What an optimal T2′ certificate looks like

Example 1: the anion HS₃⁻ (SMILES [S-]SS), in 6-31G

The anion HS₃⁻ (SMILES [S-]SS, with its heavy atoms numbered from the left). Its nuclei are fixed at these points, in Å:
S1 −0.011 −0.419 −1.713
S2 0.021 0.772 −0.134
S3 −0.086 −0.313 1.735
H 1.205 −0.637 1.786
We keep 20 electrons in 26 delocalized RHF/6-31G orbitals, and freeze 30 core electrons. They are named by their main parts. Filled in Hartree–Fock: 1 = s(S1) + σ(S1–S2) + sp(S2) + σ(S2–S3) + sp(S3) + σ(S3–H), 2 = s(S1) + σ(S1–S2) + sp(S2) − σ(S2–S3) − sp(S3) − σ(S3–H), 3 = s(S1) − sp(S2) − σ(S2–S3) + σ(S3–H), 4 = σ(S2–S3) + sp(S3) − σ(S3–H), 5 = s(S1) − p(S1) + p(S2) + σ(S2–S3) − sp(S3), 6 = s(S1) − σ(S1–S2) + sp(S2) + p(S3), 7 = p′(S1) + p(S2) + sp(S3), 8 = σ(S1–S2) − sp(S2) + p(S3), 9 = p(S1), 10 = p′(S1) − p(S2). Empty: 11 = σ*(S1–S2) − σ*(S2–S3), 12 = σ*(S1–S2) + σ*(S2–S3), 13 = σ*(S3–H). Outer (empty, and beyond the valence shells): 14–17 = s, px, py, pz on S1; 18–21 = s, px, py, pz on S2; 22–25 = s, px, py, pz on S3; 26 = s on H.

H is the Hamiltonian in these orbitals, defined by its integrals rounded to doubles, and E₀ is its lowest singlet energy, in this finite basis and not the continuum. Energies are in millihartree, measured from the Hartree–Fock energy, rounded to −1193.03455 hartree. Hartree–Fock means the solution that our iterations reach, which need not be the lowest. Bounds are proved, rounding errors included, and other numbers are only computed. The bounds are rounded outwards, and the windows between them come from the printed numbers. A solve can stop short of its optimum, usually by under 0.1 millihartree, so two solves of the same program can differ slightly.

A lower bound L comes from a semidefinite program that writes H − L as a sum of squares, plus terms that vanish at this electron number and spin. The P, Q and G conditions supply the squares O†O in which O is a sum of terms a_p a_q (P), of terms a†_p a†_q (Q), or of terms a†_p a_q and a constant (G). The T2′ condition supplies (C + u)†(C + u) + (C + v)(C + v)†, whose three-body parts cancel. Here C is a sum of cubic terms a†_p a_q a_r, and u and v are sums of single annihilators. We use the doublet part of T2′, in which C has spin ½ and is a sum of terms E_pq a_r, where E_pq = a†_p↑ a_q↑ + a†_p↓ a_q↓. The dual program minimizes the energy over one- and two-electron density matrices that give the vanishing terms a zero mean and no allowed square a negative one. No real state need have these relaxed density matrices. A square's mean is a quadratic form in its coefficients, so each condition says that this form's matrix has no negative eigenvalue. To write it, we normal-order the terms with respect to Hartree–Fock, and count distinct products of spin-orbital operators as orthonormal.

An upper bound comes from a trial state, for which we try two or more choices of orbitals and starting point, suggested by a rough solve with T2′, and keep the most promising. Apart from the bound, we compute the state's second-order perturbation correction, from a random sample of its terms if there are too many to sum. After the rough solve, each solve starts near the trial state's density matrices or from an earlier solution, so a relaxed value that hardly affects the lower bound can stay too close to the trial state's.

A selected-CI trial state of about 1 million determinants in localized orbitals gives E₀ ≤ −181.4, and second-order perturbation theory would lower its energy by 1.9. P, Q and G give E₀ ≥ −250.1, so the window between the bounds is 68.7 wide. Adding T2′ gives E₀ ≥ −185.6, a window of 4.2.

Where the energy is. The pair energy of two occupied orbitals is the mean of the terms of H that move an electron from each into the empty orbitals.
pair (a selection) | in the trial state | relaxed, with P, Q and G | relaxed, with T2′ too
3,3 | −3.3 | −5.6 | −3.3
4,4 | −10.3 | −11.8 | −10.4
4,5 | −4.2 | −5.4 | −4.4
4,7 | −4.2 | −5.6 | −4.4
5,5 | −6.6 | −8.0 | −6.7
5,6 | −5.4 | −6.7 | −5.5
5,8 | −4.9 | −6.4 | −5.1
5,9 | −5.1 | −6.8 | −5.3
6,6 | −3.9 | −5.2 | −4.0
6,8 | −6.0 | −7.7 | −6.2
8,9 | −6.2 | −8.8 | −6.6
9,9 | −6.6 | −8.8 | −6.8

Where the slack is. The certificate isn't unique, since a conserved quantity such as N̂ times an annihilator can be moved between C and u and v. We move all of those out of C, which makes its coefficients traceless. A block's weight is the sum of its squared coefficients, its rank counts its orthogonal squares that weigh over 1 millihartree, and its slack is the mean of its squares in the trial state. The slacks add up to the window, apart from rounding. A spin multiplet of squares counts once in the rank, and in full in the weight. With T2′, the ranks can depend on how many squares our solver starts with, and need not be what the optimum requires. With P, Q and G alone:
block | rank | weight | slack
singlet P | 120 | 4900 | 5.03
triplet P | 81 | 10000 | 5.35
singlet Q | 41 | 3200 | 8.23
triplet Q | 12 | 1100 | 2.79
singlet G | 168 | 19000 | 35.09
triplet G | 100 | 8100 | 12.07
With T2′:
block | rank | weight | slack
singlet P | 47 | 2100 | 0.05
triplet P | 24 | 830 | 0.01
singlet Q | 9 | 690 | 0.09
triplet Q | 0 | under 1 | 0.00
singlet G | 17 | 1500 | 0.58
triplet G | 17 | 340 | 0.01
T2′ | 26 | 24000 | 3.38

Dressed annihilators. The Hartree–Fock state is annihilated by a_s if s is empty and by a†_s if s is filled. So call a_s the leading term of s, in u if s is empty and in v if it is filled. Let Z be the Gram matrix of the T2′ squares' coefficients, shared equally between the two spins, and let W be its block on the leading terms. Column s of Z W⁻¹ defines a square τ_s with the coefficient 1 on the leading term of s and 0 on the other leading terms. With no repulsion, W could be f − μ on the empty orbitals and μ − f on the filled ones, for the Fock matrix f and a Fermi level μ. The table compares them, for the valence orbitals and one outer orbital of each type. It then gives, in thousandths, the trial state's mean of the leading term's square alone (n_s or 1 − n_s, for one spin), its mean of τ_s, and the mean of τ_s at the relaxed density matrices of P, Q and G, where a negative value is a violation. We start the solver with each W_ss near |f_ss − μ|. We stop it once the bound has settled, so a W_ss that hardly affects the bound can still be well off its optimal value.
orbital (a selection) | f_ss | W_ss | leading term alone | τ_s | τ_s, relaxed
1 | −894 | 760 | 5.2 | 0.13 | −4.9
2 | −782 | 663 | 6.9 | 0.16 | −6.1
3 | −586 | 489 | 8.9 | 0.23 | −8.6
4 | −391 | 317 | 16.3 | 0.28 | −8.6
5 | −308 | 249 | 19.7 | 0.47 | −10.7
6 | −289 | 226 | 14.3 | 0.40 | −8.2
7 | −254 | 178 | 10.1 | 0.32 | −6.6
8 | −200 | 143 | 16.8 | 0.52 | −7.3
9 | −132 | 91 | 27.1 | 1.23 | −12.0
10 | −101 | 38 | 10.7 | 0.76 | 14.2
11 | 282 | 35 | 41.4 | 1.81 | −13.3
12 | 422 | 156 | 24.8 | 0.63 | −13.0
13 | 510 | 233 | 16.6 | 0.37 | −5.0
14 | 757 | 490 | 5.0 | 0.12 | −1.7
15 | 771 | 510 | 7.1 | 0.11 | −2.1
26 | 1072 | 762 | 1.2 | 0.06 | 0.1

Off the diagonal:
orbitals (a selection) | f_st | W_st
13,26 (empty) | 316 | 266
13,23 (empty) | −114 | −81
12,21 (empty) | −101 | −75
12,17 (empty) | −91 | −67

Double excitations. If the state has the amplitude t on the excitation i↑ j↓ → a↑ b↓, then to first order τ_a needs the term −t E_bj a_i and τ_i the term t E_jb a_a, in order to vanish on it. First-order perturbation theory with the diagonal of f gives t = −(ai|bj)/Δ, where Δ = f_aa + f_bb − f_ii − f_jj. The trial state's counterpart is ⟨a†_a↑ a†_b↓ a_j↓ a_i↑⟩.
i,j → a,b (a selection) | (ai|bj) | Δ | first-order t | trial state | coefficient in τ_a | in τ_i
3,3 → 12,12 | 46 | 2016 | −0.023 | −0.024 | 0.022 | −0.030
4,4 → 13,13 | 98 | 1802 | −0.054 | −0.075 | 0.065 | −0.077
4,7 → 13,13 | 35 | 1665 | −0.021 | −0.031 | 0.029 | −0.030
5,5 → 11,11 | 57 | 1180 | −0.048 | −0.055 | 0.048 | −0.066
5,5 → 11,12 | −22 | 1320 | 0.017 | 0.021 | −0.018 | 0.022
5,5 → 12,12 | 31 | 1460 | −0.021 | −0.025 | 0.025 | −0.028
5,9 → 11,11 | 25 | 1004 | −0.025 | −0.039 | 0.036 | −0.039
6,6 → 11,11 | 24 | 1142 | −0.021 | −0.023 | 0.022 | −0.029
6,6 → 12,12 | 38 | 1422 | −0.027 | −0.032 | 0.031 | −0.036
6,8 → 12,12 | −28 | 1333 | 0.021 | 0.026 | −0.026 | 0.029
7,7 → 19,19 | 36 | 1980 | −0.018 | −0.022 | 0.022 | −0.017
8,8 → 11,11 | 20 | 964 | −0.021 | −0.027 | 0.027 | −0.035
8,8 → 12,12 | 29 | 1244 | −0.023 | −0.029 | 0.030 | −0.033
8,8 → 24,24 | 36 | 1806 | −0.020 | −0.023 | 0.024 | −0.016
8,9 → 12,11 | −19 | 1036 | 0.018 | 0.031 | −0.027 | 0.029
9,9 → 11,11 | 37 | 828 | −0.045 | −0.070 | 0.065 | −0.075
9,9 → 12,12 | 20 | 1108 | −0.018 | −0.024 | 0.027 | −0.027
10,10 → 15,15 | 51 | 1744 | −0.029 | −0.036 | 0.036 | −0.015

Other terms. These are the largest coefficients of E_pq a_r in some of the τ_s. Before each we give the integral (sr|pq), to which its product with a†_s contributes.

τ_5:
p,q,r | (sr|pq) | coefficient
25,25,11 | 55 | −0.12
13,13,11 | 55 | −0.11
24,24,11 | 48 | −0.10
22,22,11 | 39 | −0.09
19,19,11 | −46 | 0.09
8,6,11 | 55 | −0.09
6,8,11 | 55 | −0.09
23,23,11 | 39 | −0.09

τ_8:
p,q,r | (sr|pq) | coefficient
15,15,12 | 39 | −0.10
17,17,12 | 44 | −0.10
24,24,8 | 290 | −0.09
16,16,12 | 41 | −0.09
14,14,12 | 36 | −0.09
24,24,6 | 91 | −0.07
6,8,8 | 51 | −0.07
10,7,12 | 35 | −0.06

τ_9:
p,q,r | (sr|pq) | coefficient
15,15,11 | −45 | 0.21
16,16,9 | 315 | −0.21
13,13,11 | 57 | −0.21
14,14,9 | 314 | −0.20
15,15,9 | 303 | −0.20
14,14,11 | −45 | 0.20
25,25,11 | 52 | −0.20
24,24,11 | 49 | −0.20

τ_13:
p,q,r | (sr|pq) | coefficient
26,26,13 | 462 | 0.20
23,13,13 | −54 | −0.17
26,13,13 | 110 | 0.16
13,13,13 | 520 | 0.14
4,4,13 | 403 | 0.13
26,26,4 | 127 | 0.11
26,23,13 | 20 | 0.09
4,2,13 | 58 | 0.08

How the squares rebuild H. The term a†_s↑ a†_p↓ a_q↓ a_r↑ has the coefficient (sr|pq) in H. The T2′ squares supply it through products of a cubic term with a single operator from u or v, which can carry any of the four indices, and through products of two cubic terms. Up to rounding, the parts in each row add up to the integral.
integral (a selection) | value | single s | single r | single p | single q | two cubic terms | P | Q and G
(1,2|1,2) | 118 | 14 | 7 | 14 | 7 | 31 | 0 | 44
(1,2|5,11) | −56 | −11 | −1 | −23 | −4 | −12 | 0 | −5
(3,10|14,15) | 41 | 22 | 3 | 3 | 6 | 7 | 0 | 0
(4,13|4,13) | 98 | 25 | 16 | 25 | 16 | 2 | 5 | 9
(4,13|26,13) | 48 | 27 | 5 | 6 | 3 | 0 | 11 | −4
(4,26|13,26) | 57 | 7 | 22 | 0 | 20 | −3 | 10 | 0
(5,11|5,11) | 57 | 18 | 2 | 18 | 2 | 8 | 0 | 9
(5,11|6,8) | 55 | 24 | 3 | 7 | 1 | 14 | 0 | 5
(6,8|6,8) | 104 | 19 | 7 | 19 | 7 | 36 | 0 | 15
(13,26|13,26) | 88 | 0 | 20 | 0 | 20 | −5 | 52 | 0
(18,19|18,19) | 61 | 12 | 1 | 12 | 1 | 13 | 21 | 0

Example 2: disulfane, in 6-31G

The definitions and methods carry over from above, with every symbol now referring to this example.

Disulfane (H₂S₂, SMILES SS, with its heavy atoms numbered from the left). Its nuclei are fixed at these points, in Å:
S1 0.07 1.02 0.052
S2 −0.07 −1.02 0.052
H3 −0.9 1.277 −0.836
H4 0.9 −1.277 −0.836
We keep 14 electrons in 20 localized RHF/6-31G orbitals, and freeze 20 core electrons. Filled in Hartree–Fock: 1 = sp(S1), 2 = p(S1), 3 = σ(S1–S2), 4 = σ(S1–H3), 5 = sp(S2), 6 = p(S2), 7 = σ(S2–H4). Empty: 8 = σ*(S1–S2), 9 = σ*(S1–H3), 10 = σ*(S2–H4). Outer (empty, and beyond the valence shells): 11–14 = s, px, py, pz on S1; 15–18 = s, px, py, pz on S2; 19 = s on H3; 20 = s on H4.

Energies are in millihartree, measured from the Hartree–Fock energy, rounded to −796.08600 hartree.

A selected-CI trial state of about 500,000 determinants in localized orbitals gives E₀ ≤ −130.0, and second-order perturbation theory would lower its energy by 0.44. P, Q and G give E₀ ≥ −167.8, so the window between the bounds is 37.8 wide. Adding T2′ gives E₀ ≥ −131.4, a window of 1.4.

Where the energy is.
pair (a selection) | in the trial state | relaxed, with P, Q and G | relaxed, with T2′ too
3,3: σ(S1–S2), σ(S1–S2) | −12.7 | −14.3 | −12.8
3,5: σ(S1–S2), sp(S2) | −4.3 | −5.9 | −4.4
3,6: σ(S1–S2), p(S2) | −5.2 | −6.9 | −5.3
3,7: σ(S1–S2), σ(S2–H4) | −3.9 | −5.5 | −4.0
4,4: σ(S1–H3), σ(S1–H3) | −17.4 | −19.8 | −17.4
5,5: sp(S2), sp(S2) | −6.7 | −10.4 | −6.9
5,6: sp(S2), p(S2) | −4.7 | −6.9 | −4.8
5,7: sp(S2), σ(S2–H4) | −4.2 | −5.6 | −4.3
6,6: p(S2), p(S2) | −4.6 | −6.2 | −4.7

Where the slack is. With P, Q and G alone:
block | rank | weight | slack
singlet P | 84 | 6000 | 3.17
triplet P | 57 | 9600 | 3.12
singlet Q | 21 | 2000 | 3.74
triplet Q | 4 | 460 | 0.97
singlet G | 98 | 15000 | 19.15
triplet G | 60 | 8000 | 7.48
With T2′:
block | rank | weight | slack
singlet P | 42 | 2700 | 0.03
triplet P | 29 | 1400 | 0.01
singlet Q | 4 | 330 | 0.02
triplet Q | 0 | under 1 | 0.00
singlet G | 14 | 920 | 0.17
triplet G | 15 | 370 | 0.01
T2′ | 21 | 19000 | 1.07

Dressed annihilators.
orbital (a selection) | f_ss | W_ss | leading term alone | τ_s | τ_s, relaxed
1 sp(S1) | −708 | 417 | 10.2 | 0.16 | −6.0
2 p(S1) | −418 | 143 | 8.5 | 0.19 | −2.0
3 σ(S1–S2) | −710 | 430 | 20.0 | 0.19 | −7.1
4 σ(S1–H3) | −740 | 453 | 15.4 | 0.10 | −4.8
5 sp(S2) | −708 | 417 | 10.2 | 0.16 | −6.0
6 p(S2) | −418 | 143 | 8.5 | 0.19 | −2.0
7 σ(S2–H4) | −740 | 453 | 15.4 | 0.10 | −4.8
8 σ*(S1–S2) | 137 | 73 | 24.4 | 0.32 | −9.5
9 σ*(S1–H3) | 329 | 252 | 16.6 | 0.15 | −5.1
10 σ*(S2–H4) | 329 | 252 | 16.6 | 0.15 | −5.2
11 outer s(S1) | 567 | 510 | 3.7 | 0.04 | −1.0
12 outer px(S1) | 524 | 476 | 4.1 | 0.04 | −1.1
19 outer s(H3) | 913 | 806 | 1.1 | 0.02 | 0.0

Off the diagonal:
orbitals (a selection) | f_st | W_st
5,7 (occupied) | −188 | 170
3,5 (occupied) | −168 | 146
3,7 (occupied) | −99 | 84
2,7 (occupied) | −42 | 36
9,19 (empty) | 306 | 257
8,13 (empty) | 93 | 64
9,12 (empty) | 78 | 54
15,19 (empty) | −78 | −72

Double excitations.
i,j → a,b (a selection) | (ai|bj) | Δ | first-order t | trial state | coefficient in τ_a | in τ_i
1,1 → 8,8: sp(S1), sp(S1) → σ*(S1–S2), σ*(S1–S2) | 46 | 1690 | −0.027 | −0.035 | 0.032 | −0.045
1,1 → 11,11: sp(S1), sp(S1) → outer s(S1), outer s(S1) | 40 | 2550 | −0.016 | −0.019 | 0.019 | −0.015
1,2 → 11,14: sp(S1), p(S1) → outer s(S1), outer pz(S1) | −30 | 2217 | 0.014 | 0.016 | −0.017 | 0.011
1,3 → 8,8: sp(S1), σ(S1–S2) → σ*(S1–S2), σ*(S1–S2) | −10 | 1692 | 0.006 | 0.026 | −0.027 | 0.027
2,2 → 8,8: p(S1), p(S1) → σ*(S1–S2), σ*(S1–S2) | 17 | 1110 | −0.015 | −0.019 | 0.019 | −0.026
3,1 → 8,11: σ(S1–S2), sp(S1) → σ*(S1–S2), outer s(S1) | −28 | 2122 | 0.013 | 0.016 | −0.014 | 0.016
3,2 → 8,14: σ(S1–S2), p(S1) → σ*(S1–S2), outer pz(S1) | 28 | 1789 | −0.016 | −0.017 | 0.017 | −0.019
3,3 → 8,8: σ(S1–S2), σ(S1–S2) → σ*(S1–S2), σ*(S1–S2) | 110 | 1694 | −0.065 | −0.097 | 0.091 | −0.098
3,4 → 8,9: σ(S1–S2), σ(S1–H3) → σ*(S1–S2), σ*(S1–H3) | 28 | 1916 | −0.015 | −0.016 | 0.015 | −0.017
4,4 → 9,9: σ(S1–H3), σ(S1–H3) → σ*(S1–H3), σ*(S1–H3) | 140 | 2138 | −0.065 | −0.097 | 0.079 | −0.095
4,4 → 19,19: σ(S1–H3), σ(S1–H3) → outer s(H3), outer s(H3) | 70 | 3306 | −0.021 | −0.022 | 0.021 | −0.017
5,5 → 10,10: sp(S2), sp(S2) → σ*(S2–H4), σ*(S2–H4) | 46 | 2074 | −0.022 | −0.030 | 0.031 | −0.038
5,7 → 10,10: sp(S2), σ(S2–H4) → σ*(S2–H4), σ*(S2–H4) | −17 | 2106 | 0.008 | 0.028 | −0.026 | 0.029
6,6 → 15,15: p(S2), p(S2) → outer s(S2), outer s(S2) | 35 | 1970 | −0.018 | −0.024 | 0.024 | −0.021
6,6 → 16,16: p(S2), p(S2) → outer px(S2), outer px(S2) | 34 | 1884 | −0.018 | −0.022 | 0.021 | −0.015
6,6 → 16,18: p(S2), p(S2) → outer px(S2), outer pz(S2) | 28 | 1884 | −0.015 | −0.018 | 0.018 | −0.011
6,6 → 18,18: p(S2), p(S2) → outer pz(S2), outer pz(S2) | 40 | 1884 | −0.021 | −0.026 | 0.025 | −0.018

Other terms.

τ_3, led by σ(S1–S2):
p,q,r | (sr|pq) | coefficient
5,5,8: sp(S2), sp(S2), σ*(S1–S2) | −110 | 0.17
1,1,8: sp(S1), sp(S1), σ*(S1–S2) | 110 | −0.17
13,13,8: outer py(S1), outer py(S1), σ*(S1–S2) | 70 | −0.15
17,17,8: outer py(S2), outer py(S2), σ*(S1–S2) | −70 | 0.15
2,2,8: p(S1), p(S1), σ*(S1–S2) | 91 | −0.14
6,6,8: p(S2), p(S2), σ*(S1–S2) | −91 | 0.14
7,7,8: σ(S2–H4), σ(S2–H4), σ*(S1–S2) | −84 | 0.13
4,4,8: σ(S1–H3), σ(S1–H3), σ*(S1–S2) | 84 | −0.13

τ_6, led by p(S2):
p,q,r | (sr|pq) | coefficient
18,18,6: outer pz(S2), outer pz(S2), p(S2) | 348 | −0.10
16,16,6: outer px(S2), outer px(S2), p(S2) | 343 | −0.09
2,2,6: p(S1), p(S1), p(S2) | 225 | 0.09
4,4,6: σ(S1–H3), σ(S1–H3), p(S2) | 216 | 0.08
19,19,4: outer s(H3), outer s(H3), σ(S1–H3) | 15 | −0.08
6,6,6: p(S2), p(S2), p(S2) | 471 | −0.08
15,15,6: outer s(S2), outer s(S2), p(S2) | 356 | −0.08
19,19,9: outer s(H3), outer s(H3), σ*(S1–H3) | −23 | 0.07

τ_16, led by outer px(S2):
p,q,r | (sr|pq) | coefficient
7,7,7: σ(S2–H4), σ(S2–H4), σ(S2–H4) | −51 | −0.04
5,5,6: sp(S2), sp(S2), p(S2) | −70 | −0.04
20,10,10: outer s(H4), σ*(S2–H4), σ*(S2–H4) | −8 | 0.03
5,6,5: sp(S2), p(S2), sp(S2) | −21 | −0.02
6,6,6: p(S2), p(S2), p(S2) | −65 | −0.02
16,6,6: outer px(S2), p(S2), p(S2) | 34 | 0.02
10,10,7: σ*(S2–H4), σ*(S2–H4), σ(S2–H4) | −39 | −0.02
5,5,5: sp(S2), sp(S2), sp(S2) | 52 | 0.02

How the squares rebuild H.
integral (a selection) | value | single s | single r | single p | single q | two cubic terms | P | Q and G
(1,2|11,12) | 35 | 17 | 7 | 4 | 2 | 4 | 0 | 0
(3,5|8,5) | −34 | 2 | −13 | −2 | −15 | −3 | 0 | −3
(3,8|3,8) | 110 | 34 | 8 | 34 | 8 | 7 | 1 | 19
(4,9|4,9) | 140 | 37 | 24 | 37 | 24 | −3 | 7 | 14
(4,19|9,19) | −76 | −13 | −27 | 0 | −26 | 2 | −12 | 0
(5,6|5,6) | 84 | 16 | 8 | 16 | 8 | 0 | 0 | 37
(5,6|15,18) | 40 | 19 | 8 | 5 | 3 | 5 | 0 | 0
(7,10|20,10) | −54 | −26 | −6 | −9 | −5 | 4 | −17 | 6
(10,20|10,20) | 89 | 1 | 16 | 1 | 16 | −4 | 58 | 0
(15,18|15,18) | 50 | 7 | 1 | 7 | 1 | 9 | 26 | 0

Example 3: disulfane with its S1–S2–H4 angle at 180°, in 6-31G

The definitions and methods carry over from above, with every symbol now referring to this example.

Disulfane (H₂S₂, SMILES SS, with its heavy atoms numbered from the left), with its S1–S2–H4 angle set to 180°. Its nuclei are fixed at these points, in Å:
S1 −0.557 0.552 −0.708
S2 0.467 −0.569 0.661
H3 0.302 1.577 −0.795
H4 1.139 −1.304 1.558
We keep 14 electrons in 20 localized RHF/6-31G orbitals, and freeze 20 core electrons. Filled in Hartree–Fock: 1 = s(S1), 2 = p(S1), 3 = σ(S2–H4), 4 = σ(S1–S2–H4), 5 = σ(S1–H3), 6 = p(S2), 7 = p′(S2). Empty: 8 = σ*(S1–S2), 9 = σ*(S1–H3), 10 = σ*(S2–H4). Outer (empty, and beyond the valence shells): 11–14 = s, px, py, pz on S1; 15–18 = s, px, py, pz on S2; 19 = s on H3; 20 = s on H4.

Energies are in millihartree, measured from the Hartree–Fock energy, rounded to −795.97095 hartree.

A selected-CI trial state of about 1 million determinants in natural orbitals gives E₀ ≤ −127.8, and second-order perturbation theory would lower its energy by 0.31. P, Q and G give E₀ ≥ −174.4, so the window between the bounds is 46.6 wide. Adding T2′ gives E₀ ≥ −129.7, a window of 1.9.

Where the energy is.
pair (a selection) | in the trial state | relaxed, with P, Q and G | relaxed, with T2′ too
1,1: s(S1), s(S1) | −8.1 | −11.4 | −8.2
1,2: s(S1), p(S1) | −4.2 | −6.2 | −4.3
2,2: p(S1), p(S1) | −5.1 | −6.8 | −5.2
3,4: σ(S2–H4), σ(S1–S2–H4) | −10.4 | −12.8 | −10.4
3,6: σ(S2–H4), p(S2) | −5.4 | −8.0 | −5.5
3,7: σ(S2–H4), p′(S2) | −5.2 | −7.3 | −5.3
4,4: σ(S1–S2–H4), σ(S1–S2–H4) | −15.5 | −16.1 | −15.4
4,6: σ(S1–S2–H4), p(S2) | −5.2 | −7.2 | −5.3
5,5: σ(S1–H3), σ(S1–H3) | −17.5 | −20.2 | −17.6
6,6: p(S2), p(S2) | −5.0 | −6.9 | −5.2

Where the slack is. With P, Q and G alone:
block | rank | weight | slack
singlet P | 86 | 6500 | 4.25
triplet P | 58 | 9900 | 4.26
singlet Q | 22 | 2100 | 5.99
triplet Q | 8 | 1100 | 2.54
singlet G | 94 | 14000 | 21.11
triplet G | 58 | 7600 | 8.36
With T2′:
block | rank | weight | slack
singlet P | 41 | 2700 | 0.03
triplet P | 21 | 1200 | 0.01
singlet Q | 8 | 730 | 0.11
triplet Q | 0 | under 1 | 0.00
singlet G | 18 | 1100 | 0.17
triplet G | 12 | 320 | 0.01
T2′ | 20 | 20000 | 1.42

Dressed annihilators. Here W is nearly singular, so in forming the τ_s we don't count the leading terms of 7 and 8.
orbital (a selection) | f_ss | W_ss | leading term alone | τ_s | τ_s, relaxed
1 s(S1) | −763 | 400 | 12.3 | 0.30 | −8.7
2 p(S1) | −440 | 93 | 13.7 | 0.44 | −6.8
3 σ(S2–H4) | −953 | 559 | 9.2 | 0.14 | −8.4
4 σ(S1–S2–H4) | −658 | 337 | 25.1 | 0.34 | −13.3
5 σ(S1–H3) | −768 | 412 | 15.5 | 0.16 | −5.4
6 p(S2) | −372 | 34 | 11.5 | 1.71 | 0.8
7 p′(S2) | −367 | 31 | 17.0 | – | –
8 σ*(S1–S2) | 137 | 119 | 35.3 | – | –
9 σ*(S1–H3) | 305 | 282 | 16.9 | 0.18 | −5.9
10 σ*(S2–H4) | 363 | 330 | 18.8 | 0.24 | −10.8
11 outer s(S1) | 575 | 565 | 3.2 | 0.05 | −0.9
12 outer px(S1) | 508 | 512 | 3.3 | 0.05 | −1.3
19 outer s(H3) | 897 | 840 | 1.0 | 0.02 | 0.0

Off the diagonal:
orbitals (a selection) | f_st | W_st
1,5 (occupied) | −202 | 181
1,4 (occupied) | −125 | 103
1,3 (occupied) | −83 | 73
2,7 (occupied) | −64 | 52
9,19 (empty) | 302 | 248
10,20 (empty) | 289 | 230
8,10 (empty) | 203 | 173
10,15 (empty) | −95 | −72

Double excitations.
i,j → a,b (a selection) | (ai|bj) | Δ | first-order t | trial state | coefficient in τ_a | in τ_i
1,1 → 8,8: s(S1), s(S1) → σ*(S1–S2), σ*(S1–S2) | 63 | 1800 | −0.035 | −0.049 | – | −0.062
1,1 → 9,9: s(S1), s(S1) → σ*(S1–H3), σ*(S1–H3) | 46 | 2136 | −0.022 | −0.028 | 0.032 | −0.035
1,5 → 9,9: s(S1), σ(S1–H3) → σ*(S1–H3), σ*(S1–H3) | −17 | 2141 | 0.008 | 0.028 | −0.028 | 0.029
2,2 → 8,8: p(S1), p(S1) → σ*(S1–S2), σ*(S1–S2) | 21 | 1154 | −0.018 | −0.047 | – | −0.038
2,2 → 11,11: p(S1), p(S1) → outer s(S1), outer s(S1) | 37 | 2030 | −0.018 | −0.023 | 0.025 | −0.019
2,2 → 14,14: p(S1), p(S1) → outer pz(S1), outer pz(S1) | 39 | 1882 | −0.021 | −0.024 | 0.025 | −0.014
2,7 → 8,8: p(S1), p′(S2) → σ*(S1–S2), σ*(S1–S2) | −1 | 1081 | 0.001 | 0.044 | – | 0.000
3,3 → 10,10: σ(S2–H4), σ(S2–H4) → σ*(S2–H4), σ*(S2–H4) | 58 | 2632 | −0.022 | −0.025 | 0.018 | −0.027
3,4 → 10,10: σ(S2–H4), σ(S1–S2–H4) → σ*(S2–H4), σ*(S2–H4) | −51 | 2337 | 0.022 | 0.032 | −0.016 | 0.028
4,3 → 8,8: σ(S1–S2–H4), σ(S2–H4) → σ*(S1–S2), σ*(S1–S2) | 37 | 1885 | −0.020 | −0.030 | – | −0.028
4,4 → 8,8: σ(S1–S2–H4), σ(S1–S2–H4) → σ*(S1–S2), σ*(S1–S2) | 77 | 1590 | −0.048 | −0.071 | – | −0.076
4,4 → 10,8: σ(S1–S2–H4), σ(S1–S2–H4) → σ*(S2–H4), σ*(S1–S2) | −4 | 1816 | 0.002 | 0.031 | 0.012 | 0.034
4,4 → 10,10: σ(S1–S2–H4), σ(S1–S2–H4) → σ*(S2–H4), σ*(S2–H4) | 98 | 2042 | −0.048 | −0.069 | 0.058 | −0.064
5,5 → 9,9: σ(S1–H3), σ(S1–H3) → σ*(S1–H3), σ*(S1–H3) | 141 | 2146 | −0.066 | −0.097 | 0.083 | −0.094
6,6 → 8,8: p(S2), p(S2) → σ*(S1–S2), σ*(S1–S2) | 16 | 1018 | −0.016 | −0.031 | – | −0.077
6,6 → 16,16: p(S2), p(S2) → outer px(S2), outer px(S2) | 39 | 1934 | −0.020 | −0.025 | 0.024 | −0.005
6,6 → 17,17: p(S2), p(S2) → outer py(S2), outer py(S2) | 37 | 1940 | −0.019 | −0.023 | 0.023 | −0.007
7,7 → 8,8: p′(S2), p′(S2) → σ*(S1–S2), σ*(S1–S2) | 16 | 1008 | −0.016 | −0.045 | – | –
7,7 → 10,8: p′(S2), p′(S2) → σ*(S2–H4), σ*(S1–S2) | −4 | 1234 | 0.003 | 0.031 | −0.004 | –
7,7 → 10,10: p′(S2), p′(S2) → σ*(S2–H4), σ*(S2–H4) | 20 | 1460 | −0.014 | −0.028 | 0.013 | –
7,7 → 18,18: p′(S2), p′(S2) → outer pz(S2), outer pz(S2) | 42 | 1972 | −0.021 | −0.026 | 0.026 | –

Other terms.

τ_2, led by p(S1):
p,q,r | (sr|pq) | coefficient
14,14,2: outer pz(S1), outer pz(S1), p(S1) | 352 | −0.14
11,11,2: outer s(S1), outer s(S1), p(S1) | 363 | −0.14
2,2,2: p(S1), p(S1), p(S1) | 485 | −0.14
6,6,2: p(S2), p(S2), p(S1) | 223 | 0.13
1,2,1: s(S1), p(S1), s(S1) | 91 | −0.12
12,12,2: outer px(S1), outer px(S1), p(S1) | 337 | −0.11
10,10,2: σ*(S2–H4), σ*(S2–H4), p(S1) | 179 | 0.11
7,7,2: p′(S2), p′(S2), p(S1) | 226 | 0.11

τ_3, led by σ(S2–H4):
p,q,r | (sr|pq) | coefficient
6,6,8: p(S2), p(S2), σ*(S1–S2) | −59 | 0.06
7,7,8: p′(S2), p′(S2), σ*(S1–S2) | −59 | 0.06
20,20,4: outer s(H4), outer s(H4), σ(S1–S2–H4) | −115 | 0.06
6,6,10: p(S2), p(S2), σ*(S2–H4) | 53 | −0.05
1,1,8: s(S1), s(S1), σ*(S1–S2) | 33 | −0.05
7,7,10: p′(S2), p′(S2), σ*(S2–H4) | 54 | −0.05
20,10,20: outer s(H4), σ*(S2–H4), outer s(H4) | −38 | 0.05
15,18,7: outer s(S2), outer pz(S2), p′(S2) | 40 | −0.05

τ_6, led by p(S2):
p,q,r | (sr|pq) | coefficient
6,3,8: p(S2), σ(S2–H4), σ*(S1–S2) | −26 | 0.37
19,19,5: outer s(H3), outer s(H3), σ(S1–H3) | −16 | 0.35
6,3,10: p(S2), σ(S2–H4), σ*(S2–H4) | 29 | −0.34
16,16,6: outer px(S2), outer px(S2), p(S2) | 348 | −0.29
6,6,6: p(S2), p(S2), p(S2) | 460 | −0.29
6,7,7: p(S2), p′(S2), p′(S2) | 26 | −0.28
17,17,6: outer py(S2), outer py(S2), p(S2) | 346 | −0.28
6,8,3: p(S2), σ*(S1–S2), σ(S2–H4) | −26 | 0.26

How the squares rebuild H.
integral (a selection) | value | single s | single r | single p | single q | two cubic terms | P | Q and G
(1,2|1,2) | 91 | 19 | 5 | 19 | 5 | 0 | 0 | 42
(3,4|3,4) | 114 | 23 | 7 | 23 | 7 | 14 | 0 | 40
(4,10|4,10) | 98 | 21 | 21 | 21 | 21 | 0 | 6 | 9
(4,20|10,20) | 62 | 5 | 21 | 2 | 22 | −1 | 11 | 1
(5,9|5,9) | 141 | 33 | 27 | 33 | 27 | −3 | 8 | 15
(5,19|9,19) | −75 | −11 | −27 | 0 | −26 | 2 | −13 | 0
(9,19|9,19) | 90 | 1 | 19 | 1 | 19 | −4 | 54 | 0
(10,20|10,20) | 101 | 4 | 19 | 4 | 19 | −3 | 58 | 0